How a Zeeman field on C5 polarizes the rest of biuret

Biuret, C₂H₅N₃O₂, has the SMILES NC(=O)NC(N)=O, whose order numbers its heavy atoms. It is held planar, with these (y, z) in Å: N1 (−0.80, 2.09), C2 (0.04, 1.01), O3 (1.26, 1.13), N4 (−0.62, −0.22), C5 (−0.07, −1.52), N6 (1.28, −1.58), O7 (−0.83, −2.48), H on N1 (−1.80, 2.04), H on N1 (−0.36, 3.00), H on N6 (1.71, −2.49), H on N6 (1.83, −0.72). The other hydrogens lie on the outer bisectors, with N–H = 1.01 Å. Ĥ is the Coulomb Hamiltonian of 10 π electrons (44 more are frozen) in 7 orbitals: π₁² π₂² π₃² π₄² π₅² of Hartree–Fock (RHF) in cc-pVDZ, and the 2 virtual π combinations closest to the STO-3G space. Its rounded integrals define a finite-basis problem, not the continuum one. Energies are in Eh, with totals counted from E(RHF) = −391.821 Eh. The Fock levels are π₁ −0.641, π₂ −0.571 (24% on C5), π₃ −0.439 (54% on N1), π₄ −0.432 (57% on N4), π₅ −0.405 (49% on N6), π₆ 0.252 (40% on C2) and π₇ 0.343 (38% on C5). Percentages are uncertified weights of orbitals on atoms and, below, of vectors in excitations i → a of the RHF determinant (only the largest are listed).

ψ is the lowest of 196 ¹A′ states (in Cs), with energy E₀. Let O_b be the π spin S_z on atom b, in Löwdin-orthogonalized projections of the valence STO-3G functions. Adding −εO_a to Ĥ, where a is C5, changes ⟨O_b⟩ by εR_b to first order. Bound R_b, first when b is N6. Bounds are rounded outwards. Widths are taken from the printed bounds; other table entries, intermediate steps and diagnostics use unrounded values.

As an exception, the self-response's ratio to the uncoupled one comes from the printed numbers. Its range is rounded outwards.

R_b = 2⟨f|K⁻¹|g⟩, where K = Ĥ − E₀, and f and g are O_aψ and O_bψ, both triplets. An untimed diagonalization, then verified, supplies ψ and the gap in K ⪰ Δ for each symmetry in which f has a part:
symmetry | states | lowest state | Δ | f consists of | ‖f‖ | ‖g‖ | ⟨f, g⟩
³A′ | 210 | 53% π₅ → π₆ | 0.297 | 38% π₂ → π₇ and 24% π₂ → π₆ | 0.3733 | 0.2305 | −0.0346

For any x and y, with residuals r = f − Kx and s = g − Ky, J = ⟨f, y⟩ + ⟨x, s⟩ is off by ⟨r|K⁻¹|s⟩. As ‖2K⁻¹ − 1/Δ‖ ≤ 1/Δ, R_b lies in 2J + (⟨r, s⟩ ± ‖r‖‖s‖)/Δ (Barnsley–Robinson). With x = y = 0 this is (−0.03461 ± 0.3733×0.2305)/0.297 ≈ [−0.41, 0.18]. Taking x = f/ω, with f's mean excitation energy ω = 0.452, and y likewise, gives −0.1185 + (0.0002402 ± 0.08012×0.04464)/0.297 ≈ [−0.130, −0.105]. Later rows make J stationary in larger spaces: the span of O_cψ over all atoms c, or excitations of the determinant. Widths are relative to the uncertified R_b = −0.112.
x and y | dimension | ms | 2J | centre shift | ± | R_b | relative width | R_a
x = y = 0 | 0 | 1 | 0 | −0.117 | 0.29 | [−0.41, 0.18] | 527% | [0.00, 0.94]
x ∝ f, y ∝ g | 1 | 1 | −0.1185 | 0.0008 | 0.012 | [−0.130, −0.105] | 22% | [0.617, 0.661]
span of all O_cψ | 6 | 2 | −0.11202 | −0.00044 | 0.00309 | [−0.1156, −0.1093] | 5.6% | [0.6453, 0.6527]
singles | 10 | 2 | −0.108 | −0.013 | 0.063 | [−0.19, −0.05] | 125% | [0.60, 0.80]
up to doubles | 65 | 2 | −0.109 | −0.011 | 0.057 | [−0.18, −0.06] | 107% | [0.61, 0.79]
up to triples | 165 | 3 | −0.112372 | −0.00007 | 0.000162 | [−0.11261, −0.11228] | 0.29% | [0.64811, 0.64880]

2J is no bound off the diagonal: it is too high in the row 'singles' and too low in 'x ∝ f, y ∝ g'. The 6 vectors made from the correlated ψ give an interval 19 times narrower than the 65 excitations of the determinant.

For all atoms, beside the uncertified sum over uncoupled RHF orbitals:
b | bonds from C5 | ⟨f, g⟩ | uncoupled | x ∝ f, y ∝ g | span of all O_cψ | up to triples | first of all the trial spaces to fix the sign
C5 | 0 | 0.1393 | 0.264 | [0.617, 0.661] | [0.6453, 0.6527] | [0.64811, 0.64880] | x ∝ f, y ∝ g
N4 | 1 | −0.0171 | −0.030 | [−0.058, −0.031] | [−0.0469, −0.0385] | [−0.04272, −0.04220] | x ∝ f, y ∝ g
N6 | 1 | −0.0346 | −0.074 | [−0.130, −0.105] | [−0.1156, −0.1093] | [−0.11261, −0.11228] | x ∝ f, y ∝ g
O7 | 1 | −0.0879 | −0.158 | [−0.514, −0.479] | [−0.5045, −0.4963] | [−0.50042, −0.49979] | x ∝ f, y ∝ g
C2 | 2 | 0.0005 | 0.0004 | [−0.013, 0.028] | [0.0028, 0.0113] | [0.00658, 0.00725] | span of all O_cψ
N1 | 3 | −0.0001 | −0.001 | [−0.010, 0.010] | [−0.0020, 0.0025] | [0.00015, 0.00046] | up to triples
O3 | 3 | −0.0002 | −0.002 | [−0.019, 0.015] | [−0.0051, 0.0036] | [−0.00097, −0.00038] | up to triples

Alternation of the sign with the number of bonds provably fails at N1. The uncoupled estimate has the wrong sign at N1. By the best bounds on R_a, the self-response is 2.45 to 2.46 times the uncoupled one.